The best shape of cluster for the ionic Hubbard model on the edge-centred cubic lattice at n = 1

Spin-½ electrons move on an infinite three-dimensional lattice with sites A, B, C and D in each cell. Each cell's bonds, with the far end's cell offset in brackets, are A–B, A–C, A–D, B–A(1,0,0), C–A(0,1,0), D–A(0,0,1). Coordination numbers are 6 for A, and 2 for B, C and D.

  H = −Σ_bonds t T_ij + Σ_sites [(U/2) q_i² + ε q_i],

with T_ij = Σ_σ (c†_iσ c_jσ + h.c.) and q_i = n_i − 1. Here t = 1 and U = 4; ε = −3 on A; ε = 3 on B, C and D. There is n = 1 electron per site, and e is the ground-state energy per site.

Which of these clusters of seven sites gives the highest lower bound on e? Sites are named by position, so B100 is site B of cell (1,0,0).
  (a) A000 B000 C000 D000 A001 B001 A101
  (b) A000 B000 C000 D000 A001 B001 A100
  (c) A000 B000 C000 D000 A001 A010 A100
  (d) A000 B000 C000 A010 B010 A100 A110
  (e) A000 B000 C000 A010 B010 A100 C100
  (f) A011 B011 A101 C101 D110 A111 D111
  (g) A000 B000 C000 D000 A001 B001 C001
  (h) A011 B011 C101 D110 A111 C111 D111
  (i) B011 C101 D110 A111 B111 C111 D111

Bounds are rounded outwards (lower ones down, upper ones up). Gaps come from the printed numbers.

Averaging a ground state over the lattice's symmetries keeps its energy and gives equivalent terms equal means. The equivalent sites are B ~ C ~ D. So if a cluster operator h has the same total coefficient, for each type of term, as one cell of H − μ Σ q_i, then 4e = ⟨h⟩, which is at least the lowest level λ of h over all sectors of particle number and Sᶻ. Each bound has its own best μ, and a cluster's means refer to a mixture of the lowest states of h with the right density. A cell has six bonds, so with the sites numbered as listed, equal weights are:
cluster | bonds | shape | weight of a bond | of a site (A, B)
(a) | 12 13 14 45 56 67 | tree | 1 | 1/3, 3/4
(b) | 12 13 14 27 45 56 | tree | 1 | 1/3, 3/4
(c) | 12 13 14 27 36 45 | tree | 1 | 1/4, 1
(d) | 12 13 26 34 45 57 | path | 1 | 1/4, 1
(e) | 12 13 26 34 45 67 | path | 1 | 1/3, 3/4
(f) | 12 26 34 46 56 67 | tree | 1 | 1/3, 3/4
(g) | 12 13 14 45 56 57 | tree | 1 | 1/2, 3/5
(h) | 12 25 35 45 56 57 | tree | 1 | 1/2, 3/5
(i) | 14 24 34 45 46 47 | star | 1 | 1, 1/2

Upper bounds come from trial states. Uncorrelated sites, filled at random so as to minimize just the on-site terms, have energy −0.5. A Hartree–Fock state (local spins up to 0.36, a net spin of 0.25 per site) gives e ≤ −1.1103. Separate rods holding 5/6 of the bonds, in matrix-product states of bond dimension 50, give e ≤ −1.0161. A gap is the distance from a lower bound to −1.1103, relative to the energy −0.5 + 1.1103 = 0.6103 gained over the uncorrelated sites.

Each bound is at its best μ. N lists the particle numbers in one optimal mixture, with uncertified probabilities.
cluster | equal weights | optimized weights | gap | N | seconds
(a) | −1.6419 | −1.4910 | 62% | 7 (0.10), 8 (0.90) | 1
(b) | −1.6214 | −1.4721 | 59% | 7 (0.09), 8 (0.91) | 2
(c) | −1.6504 | −1.4625 | 58% | 8 (0.69), 10 (0.31) | 0.7
(d) | −1.6919 | −1.6048 | 81% | 8 (0.40), 9 (0.60) | 0.7
(e) | −1.6463 | −1.6064 | 81% | 7 (0.10), 8 (0.90) | 0.7
(f) | −1.5960 | −1.3533 | 40% | 7 (0.41), 8 (0.25), 9 (0.34) | 0.9
(g) | −1.4941 | −1.4609 | 57% | 7 (0.82), 8 (0.18) | 0.6
(h) | −1.4495 | −1.2646 | 25% | 6 (0.29), 7 (0.24), 8 (0.47) | 0.8
(i) | −1.1886 | −1.1886 | 13% | 6 (0.57), 7 (0.43) | 0.5

Cluster (i) is best either way. Reweighting helps (f) most, by 0.2427.

The weights of (e), at μ = 2.32, round to
  h = −3.25(T_12 + T_13)/2 − 1.79(T_26 + T_34)/2 − 0.96(T_45 + T_67)/2 + 1.18 q_1² + 0.82(q_4² + q_6²)/2 + 5.33(q_2² + q_3²)/2 + 0.67(q_5² + q_7²)/2 − 3.06 q_1 − 2.26(q_4 + q_6)/2 + 1.67(q_2 + q_3)/2 + 0.37(q_5 + q_7)/2.
With 0, 1, 2, … electrons the lowest levels are about 11.28, 5.60, 1.04, −1.31, −3.34, −4.89, −6.16, −6.424, −6.426, −6.15, −5.60, −4.78, −3.66, 0.23, 4.72. The proved minimum gives e ≥ −6.4256/4 = −1.6064.

The weights of (h), at μ = 1.39, round to
  h = −0.21 T_12 − 1.41 T_25 − 4.38(T_35 + T_45 + T_56 + T_57)/4 − 0.11 q_1² + 2.11 q_5² + 2.52 q_2² + 3.48(q_3² + q_4² + q_6² + q_7²)/4 − 0.02 q_1 − 4.37 q_5 + 1.72 q_2 + 3.11(q_3 + q_4 + q_6 + q_7)/4.
The levels are about 7.56, 0.13, −4.48, −4.98, −5.01, −5.036, −5.061, −5.058, −5.059, −4.12, −2.63, −1.13, 0.94, 3.81, 8.44. The proved minimum gives e ≥ −5.0609/4 ≥ −1.2653. A separate certificate, not shown, has less rounded coefficients, and its own minimum over all particle numbers gives −1.2646.

For (i) the weights, at μ = 1.16, round to
  h = −6(T_14 + T_24 + T_34 + T_45 + T_46 + T_47)/6 + 2 q_4² + 6(q_1² + q_2² + q_3² + q_5² + q_6² + q_7²)/6 − 4.16 q_4 + 5.52(q_1 + q_2 + q_3 + q_5 + q_6 + q_7)/6.
The levels are about 6.64, −0.38, −4.67, −4.69, −4.714, −4.733, −4.754, −4.754, −3.76, −1.96, −0.17, 1.64, 3.45, 6.29, 9.36. The proved minimum gives e ≥ −4.7545/4 ≥ −1.1887. A separate certificate with less rounded coefficients gives −1.1886.

The gap 0.0783 of (i) splits among the terms of H by the difference of their uncertified means:
term | coefficient per site | mean in the bound | in the best trial state | part of the gap
T_ij | −1.5 | 0.65732 | 0.60069 | 0.085
q_i² on A | 0.5 | 0.62307 | 0.69139 | 0.034
q_i² on B, C and D | 1.5 | 0.22253 | 0.26615 | 0.065
q_i on A | −0.75 | 0.56527 | 0.63616 | −0.053
q_i on B, C and D | 2.25 | −0.18842 | −0.21205 | −0.053

Two shapes can share H, each adding its own λ. Pairing (i) with (a), (b), (c), (d), (e), (f), (g) or (h) gains nothing at this precision.

Result: −1.1886 ≤ e ≤ −1.1103, a gap of 13%. The lower bound comes from the separate certificate for cluster (i).

With U set to zero, the optimized bounds become (a) −2.2913, (b) −2.2913, (c) −2.2913, (d) −2.5249, (e) −2.5310, (f) −2.1214, (g) −2.2791, (h) −2.0125 and (i) −1.9365, so the lead is unchanged.